The order of the levels of the exponential-cosine screened Coulomb potential

In the continuum in three dimensions, H = −½∇² + V(r) in atomic units, with V(r) = −e^(−0.05r) cos(0.05r)/r. A level's label starts with its number of radial nodes plus ℓ + 1. In what order do the lowest levels come, and how short a proof does each step have?

Bounds are rounded outwards (lower ones down, upper ones up), and each staircase's heights away from the curve that it bounds, sometimes with an extra margin. Gaps between levels come from the printed numbers.

At a fixed energy ε, w = √r times the radial function obeys w″ = Qw in the variable ln r, with Q = (ℓ + ½)² + 2r²(V − ε). By Sturm's theorem its zeros count the sector's levels below ε, and raising Q can only remove zeros. So a staircase above Q can prove that one level is below ε, and a staircase below Q that the next is above. The table lists consecutive levels from a validated integration, with the running number of states, not counting spin. It then gives the gap to the next level, between the middles of their intervals and relative to the lower one's binding energy, a separating ε, and the fewest steps found for the two staircases, with at most 60 each and round radii.

level | E between | states | gap | ε | steps
1s | −0.4502 and −0.4501 | 1 | 83% | −0.19 | 5 + 4
2s | −0.076450 and −0.076449 | 2 | 0.51% | – | none found
2p | −0.076060 and −0.076059 | 5 | 85% | −0.04 | 5 + 7
3s | −0.011576 and −0.011575 | 6 | 5.6% | – | none found
3p | −0.010930 and −0.010929 | 9 | 13% | – | none found
3d | −0.009555 and −0.009554 | 14 | – | – | –

On a step of height ±k², let a be k times its length in ln r. Then y = w′/w becomes k(y + k tanh a)/(k + y tanh a) for +k², and k(y − k tan a)/(k + y tan a) for −k². A finite first step starts w at y = k, and the last step adds a zero if it's entered with y < −k. A wall is an infinitely high step, which starts w at zero or ends the count. Each row gives the radius where a step ends, its height (proved in interval arithmetic), a, the new y and the zeros so far. The proof itself uses unrounded a and y.

For 1s < −0.19, Q = 0.25 + 0.38r² − 2r cos(0.05r)e^(−0.05r), and a staircase above Q must give at least one zero:
r | height | a | y | zeros
0.38 | 0.26 | – | 0.5099 | 0
0.86 | −0.44 | 0.5418 | 0.07567 | 0
3.3 | −1.11 | 1.417 | −4.588 | 0
6.5 | 7.41 | 1.845 | 3.312 | 1
∞ | wall | – | – | 1

For 2s > −0.19, Q = 0.25 + 0.38r² − 2r cos(0.05r)e^(−0.05r), and a staircase below Q must give at most one zero:
r | height | a | y | zeros
0.097 | 0.06 | – | 0.2449 | 0
0.41 | −0.49 | 1.009 | −0.5573 | 0
5 | −1.84 | 3.393 | −1.012 | 1
∞ | 2.2 | – | k ≈ 1.483 | 1

For 2p < −0.04, Q = 2.25 + 0.08r² − 2r cos(0.05r)e^(−0.05r), and a staircase above Q must give at least one zero:
r | height | a | y | zeros
1.7 | 2.26 | – | 1.503 | 0
3.1 | −0.63 | 0.4768 | 0.5526 | 0
8.3 | −2.22 | 1.467 | −3.018 | 0
13 | 4.97 | 1.000 | 42.18 | 1
∞ | wall | – | – | 1

For 3s > −0.04, Q = 0.25 + 0.08r² − 2r cos(0.05r)e^(−0.05r), and a staircase below Q must give at most two zeros:
r | height | a | y | zeros
0.1 | 0.05 | – | 0.2236 | 0
0.34 | −0.41 | 0.7836 | −0.3074 | 0
0.72 | −1.1 | 0.7869 | −1.926 | 0
2.6 | −3.74 | 2.483 | −0.2427 | 1
10.5 | −5.38 | 3.238 | −0.4710 | 2
14 | −1.68 | 0.3729 | −1.140 | 2
∞ | 5.29 | – | k ≈ 2.300 | 2